A Schur complement for Rydberg atoms with blockade on a graph of five sites and five bonds

The bonds ⟨ij⟩ are 1–2, 1–3, 2–3, 3–4, 4–5. Each atom is 0 or 1 (excited, at energy δ), and bonded atoms are never both excited. Each allowed flip has amplitude −g. Enclose the lowest eigenvalue E₀ for
  (a) g = 1; δ = 1
  (b) g = 3; δ = 4
  (c) g = 1 on sites 1, 2 and 2 elsewhere; δ = 4 on sites 3, 4 and 2 elsewhere

Bounds, including intermediate ones, are rounded outwards (lower ones down, upper ones up). Percentages come from the rounded numbers as printed.

(a) No off-diagonal element is positive, so by Perron–Frobenius some ground state is nonnegative and has every symmetry. Up to the site permutation (1 2), the amplitudes (with their weights) are ψ₁ on 00000 (1), ψ₂ on 10000 (2), ψ₃ on 00100 (1), ψ₄ on 00010 (1), ψ₅ on 00001 (1), ψ₆ on 10010 (2), ψ₇ on 10001 (2), ψ₈ on 00101 (1). The weight w counts the configurations that share an amplitude. H is symmetric for the squared norm Σ wψ², and ⟨H⟩ = Σ wψ(Hψ)/Σ wψ². On the amplitudes, H acts as
  (Hψ)₁ = −2ψ₂ − ψ₃ − ψ₄ − ψ₅
  (Hψ)₂ = −ψ₁ + ψ₂ − ψ₆ − ψ₇
  (Hψ)₃ = −ψ₁ + ψ₃ − ψ₈
  (Hψ)₄ = −ψ₁ + ψ₄ − 2ψ₆
  (Hψ)₅ = −ψ₁ + ψ₅ − 2ψ₇ − ψ₈
  (Hψ)₆ = −ψ₂ − ψ₄ + 2ψ₆
  (Hψ)₇ = −ψ₂ − ψ₅ + 2ψ₇
  (Hψ)₈ = −ψ₃ − ψ₅ + 2ψ₈

Single out ψ₁, which has the lowest diagonal entry. Call its index a, and write Hₐₖ for the coefficient of ψₖ in (Hψ)ₐ. The block Q of the other amplitudes has no positive off-diagonal element. So for any positive vector u, it exceeds the diagonal matrix of the ratios dₖ = (Qu)ₖ/uₖ by a sum of squares. Eliminating those amplitudes then proves H ≥ E, if E is below every dₖ and Σₖ HₐₖHₖₐ/(dₖ − E) ≤ Hₐₐ − E. With u = (1, …, 1) the ratios are −1, 0, −1, −2, 0, 0, 0, and E = −3.03 passes:
  2/(−1 + 3.03) + 1/(0 + 3.03) + 1/(−1 + 3.03) + 1/(−2 + 3.03) ≤ 2.7788 ≤ 3.03.

With u = (5, 5, 5, 6, 3, 3, 3) the ratios are −1/5, 2/5, −1/5, −1/2, −4/3, −5/3, −5/3, and E = −2.33 passes:
  2/(−1/5 + 2.33) + 1/(2/5 + 2.33) + 1/(−1/5 + 2.33) + 1/(−1/2 + 2.33) ≤ 2.3212 ≤ 2.33.

For an upper bound, ψ = (13, 6, 5, 6, 7, 3, 3, 3) has Hψ = (−30, −13, −11, −13, −15, −6, −7, −6) and ⟨H⟩ = (−390 − 156 − 55 − 78 − 105 − 36 − 42 − 18)/(169 + 72 + 25 + 36 + 49 + 18 + 18 + 9) = −20/9 ≤ −2.2222. Second-order perturbation theory, Hₐₐ − Σₖ HₐₖHₖₐ/(Hₖₖ − Hₐₐ), gives −2 − 1 − 1 − 1 = −5, provably too low.

Hence −2.33 ≤ E₀ ≤ −2.2222, a gap of 4.9% of the trial energy's depth below the best unsymmetrized configuration (at 0). Numerically (uncertified) E₀ ≈ −2.2246, so the lower bound has 98% of the slack.

(b) Now
  (Hψ)₁ = −6ψ₂ − 3ψ₃ − 3ψ₄ − 3ψ₅
  (Hψ)₂ = −3ψ₁ + 4ψ₂ − 3ψ₆ − 3ψ₇
  (Hψ)₃ = −3ψ₁ + 4ψ₃ − 3ψ₈
  (Hψ)₄ = −3ψ₁ + 4ψ₄ − 6ψ₆
  (Hψ)₅ = −3ψ₁ + 4ψ₅ − 6ψ₇ − 3ψ₈
  (Hψ)₆ = −3ψ₂ − 3ψ₄ + 8ψ₆
  (Hψ)₇ = −3ψ₂ − 3ψ₅ + 8ψ₇
  (Hψ)₈ = −3ψ₃ − 3ψ₅ + 8ψ₈

Single out ψ₁. With u = (1, …, 1) the ratios are −2, 1, −2, −5, 2, 2, 2, and E = −8.26 passes:
  18/(−2 + 8.26) + 9/(1 + 8.26) + 9/(−2 + 8.26) + 9/(−5 + 8.26) ≤ 8.0458 ≤ 8.26.

With u = (4, 4, 4, 5, 2, 2, 2) the ratios are 1, 5/2, 1, 2/5, −4, −11/2, −11/2, and E = −6.18 passes:
  18/(1 + 6.18) + 9/(5/2 + 6.18) + 9/(1 + 6.18) + 9/(2/5 + 6.18) ≤ 6.1651 ≤ 6.18.

For an upper bound, ψ = (17, 7, 6, 7, 8, 3, 3, 3) has Hψ = (−105, −41, −36, −41, −46, −18, −21, −18) and ⟨H⟩ = (−1785 − 574 − 216 − 287 − 368 − 108 − 126 − 54)/(289 + 98 + 36 + 49 + 64 + 18 + 18 + 9) = −3518/581 ≤ −6.0550. Second-order perturbation theory gives −9/2 − 9/4 − 9/4 − 9/4 = −11.25, provably too low.

Hence −6.18 ≤ E₀ ≤ −6.0550, a gap of 2.1% of the trial energy's depth below the best unsymmetrized configuration (at 0). Numerically E₀ ≈ −6.0583, so the lower bound has 97% of the slack.

(c) Now
  (Hψ)₁ = −2ψ₂ − 2ψ₃ − 2ψ₄ − 2ψ₅
  (Hψ)₂ = −ψ₁ + 2ψ₂ − 2ψ₆ − 2ψ₇
  (Hψ)₃ = −2ψ₁ + 4ψ₃ − 2ψ₈
  (Hψ)₄ = −2ψ₁ + 4ψ₄ − 2ψ₆
  (Hψ)₅ = −2ψ₁ + 2ψ₅ − 2ψ₇ − 2ψ₈
  (Hψ)₆ = −2ψ₂ − ψ₄ + 6ψ₆
  (Hψ)₇ = −2ψ₂ − ψ₅ + 4ψ₇
  (Hψ)₈ = −2ψ₃ − 2ψ₅ + 6ψ₈

Single out ψ₁. With u = (1, …, 1) the ratios are −2, 2, 2, −2, 3, 1, 2, and E = −4.22 passes:
  2/(−2 + 4.22) + 4/(2 + 4.22) + 4/(2 + 4.22) + 4/(−2 + 4.22) ≤ 3.9889 ≤ 4.22.

With u = (3, 3, 3, 5, 1, 2, 2) the ratios are 0, 8/3, 10/3, 2/5, −3, −3/2, −2, and E = −3.11 passes:
  2/(0 + 3.11) + 4/(8/3 + 3.11) + 4/(10/3 + 3.11) + 4/(2/5 + 3.11) ≤ 3.0960 ≤ 3.11.

For an upper bound, ψ = (20, 6, 7, 6, 11, 2, 3, 4) has Hψ = (−60, −18, −20, −20, −32, −6, −11, −12) and ⟨H⟩ = (−1200 − 216 − 140 − 120 − 352 − 24 − 66 − 48)/(400 + 72 + 49 + 36 + 121 + 8 + 18 + 16) = −361/120 ≤ −3.0083. Second-order perturbation theory gives −1 − 1 − 1 − 2 = −5, provably too low.

Hence −3.11 ≤ E₀ ≤ −3.0083, a gap of 3.4% of the trial energy's depth below the best unsymmetrized configuration (at 0). Numerically E₀ ≈ −3.0112, so the lower bound has 97% of the slack.